Eight neutrons in the 0j15/2 shell with J = 0 and J = 2 pairing: bounds on the lowest I = 26 level

Eight neutrons occupy one j = 15/2 orbit, a finite basis of 16 states. In MeV,
H = −n₀ − 0.25 n₂,
where n_J counts the pairs of angular momentum J = 0, 2, …, 14. Bound E, the lowest of the four levels with total spin I = 26.

Bounds are rounded outwards (lower ones down, upper ones up), and the certificate's collected terms down. Gaps and percentages come from the printed numbers.

⟨H⟩ depends only on the mean n_J ≥ 0, so minimizing it under any conditions that every state obeys bounds E from below. There are 8·7/2 = 28 pairs, so E ≥ 28·(−1) = −28. Written as a sum over pairs, I² fixes X = 6 n₂ + 20 n₄ + 42 n₆ + 72 n₈ + 110 n₁₀ + 156 n₁₂ + 210 n₁₄ at I(I + 1) + 8·6·j(j + 1) = 702 + 3060 = 3762. These sum rules give −10.09, at n₀ = 353/35 and n₁₄ = 627/35.

The square of the rank-k multipole operator (k = 2, …, 15) can't be negative. Recoupled into pairs, it is G_k = 8 + 2 Σ R_k(J) n_J ≥ 0, with R_k(J) = −16{15/2 15/2 J; 15/2 15/2 k} (a 6j symbol). With v particles unpaired (the seniority), the quasi-spin Casimir gives n₀ = (8 − v)(10 − v)/32. The levels divide into 2 with v = 6 and 2 with v = 8, so n₀ ≤ 1/4.

Of these 15 inequalities the minimum violates eight. Each step imposes the violated one that raises the bound most. Only the closest runners-up are named, and bounds come from the unrounded minima.
1. Imposing n₀ ≤ 1/4 gives E ≥ −2.79, at n₀ = 1/4, n₂ = 81/8 and n₁₄ = 141/8. In its place, G₁₅ (which was −12) would give −4.00, G₃ (which was −22) would give −4.04 and G₇ (which was −18) would give −4.09.
2. G₃ = 8 − (881790 n₀ + 642694 n₂ + 194470 n₄ − 236642 n₆ − 400722 n₈ − 164970 n₁₀ + 294294 n₁₂ + 248430 n₁₄)/440895 is −17.2 there. Imposing G₃ ≥ 0 gives E ≥ −1.39, at n₀ = 1/4, n₂ ≈ 4.53, n₈ ≈ 8.28 and n₁₄ ≈ 14.95. In its place, G₁₅ (which was −6.4) would give −1.62, G₅ (which was −16) would give −2.14 and G₁₀ (which was −1.5) would give −2.59.
3. G₅ = 8 − (25194 n₀ + 9386 n₂ − 8758 n₄ − 7462 n₆ + 6738 n₈ + 4914 n₁₀ − 9438 n₁₂ + 11154 n₁₄)/12597 is −13.5 there. Imposing G₅ ≥ 0 gives E ≥ −0.91, at n₀ = 1/4, n₂ ≈ 2.63, n₈ ≈ 7.73, n₁₂ ≈ 8.56 and n₁₄ ≈ 8.83. In its place, G₁₂ (which was −1.5) would give −1.31.
4. G₈ = 8 + (965770 n₀ − 215878 n₂ − 150190 n₄ + 305762 n₆ − 313158 n₈ + 293930 n₁₀ − 359086 n₁₂ − 72670 n₁₄)/482885 is −5.38 there. Imposing G₈ ≥ 0 gives E ≥ −0.91, at n₀ = 1/4, n₂ ≈ 2.603, n₈ ≈ 4.760, n₁₀ ≈ 4.553, n₁₂ ≈ 7.819 and n₁₄ ≈ 8.014.
Now all 15 hold. For a certificate, subtract the conditions with rounded multipliers, collect terms, and give all 28 pairs the lowest coefficient:
H ≥ H − 0.6613 (1/4 − n₀) − 0.07724 G₃ − 0.03542 G₅ − 0.001283 G₈ − 0.0009094 (X − 3762)
≥ 2.3442 − 0.1160 n₀ − 0.1159 n₂ − 0.0084 n₄ − 0.1015 n₆ − 0.1160 n₈ − 0.1159 n₁₀ − 0.1159 n₁₂ − 0.1159 n₁₄
≥ 2.3442 − 28·0.1160 ≥ −0.91.
Leaving out one group at a time, the linear program falls to −2.58 without the odd-rank G_k, to −1.86 without seniority and by just 0.007 (before rounding) without the even-rank G_k.

Trial states in this sector bound E from above. One of greatest G₂, with n_J ≈ 0.25, 0.88, 2.00, 2.12, 2.88, 4.17, 6.21, 9.49, gives E ≤ −0.46. The best I = 26 vector in 11 determinants (6 ms), with n_J ≈ 0.25, 1.17, 1.12, 2.18, 3.39, 4.23, 6.59, 9.06, gives E ≤ −0.543. The best vector's excess of 0.367 MeV over −0.91 comes from the certificate's terms (multiplier times value in the unrounded state), led by 0.07724·1.63 for G₃ (34%), 0.1076·1.12 for n₄ (33%), 0.03542·2.15 for G₅ (21%) and 0.0145·2.18 for n₆ (9%).

For O of the form a†a†a† (T1) or a†a†a (T2), the three-body terms of O†O + OO† ≥ 0 cancel, which leaves 40 matrix conditions on the n_J, of size ≤ 8. Step 4 violates 22, above all T2 at rank 9/2. That one implies −23 n₀ − 78 n₂ + 108 n₄ + 102 n₆ − 37 n₈ − 14 n₁₀ + 58 n₁₂ − 42 n₁₄ ≥ 0, where step 4 has −332, and this cut alone gives −0.83. With all 40, a minimum (uncertified) has n_J ≈ 0.25, 1.44, 0.97, 1.98, 3.11, 4.62, 6.75, 8.88.
conditions | E ≥ | gap | time
sum rules | −10.09 | 955% | <1 ms
linear program | −0.91 | 37% | 1 ms
+ T1 | −0.75 | 21% | 20 ms
+ T2 | −0.610 | 6.7% | 60 ms
Gaps to the upper bound are shares of the 1 MeV spread of the pair energies. So −0.610 ≤ E ≤ −0.543 MeV, with the lower bound from the T2 row, whose own certificate isn't printed.

Adding ⟨H⟩ ≤ −0.54 and extremizing each n_J encloses its mean in the true lowest state.
J | linear program | + T1, T2
0 | 0.00 to 0.25 | 0.15 to 0.25
2 | 1.16 to 2.95 | 1.16 to 1.53
4 | 0.00 to 3.36 | 0.64 to 1.75
6 | 0.00 to 5.53 | 1.33 to 2.85
8 | 0.00 to 6.76 | 2.59 to 3.97
10 | 0.63 to 9.78 | 3.74 to 5.94
12 | 3.33 to 11.10 | 5.85 to 7.86
14 | 6.53 to 11.46 | 7.81 to 9.69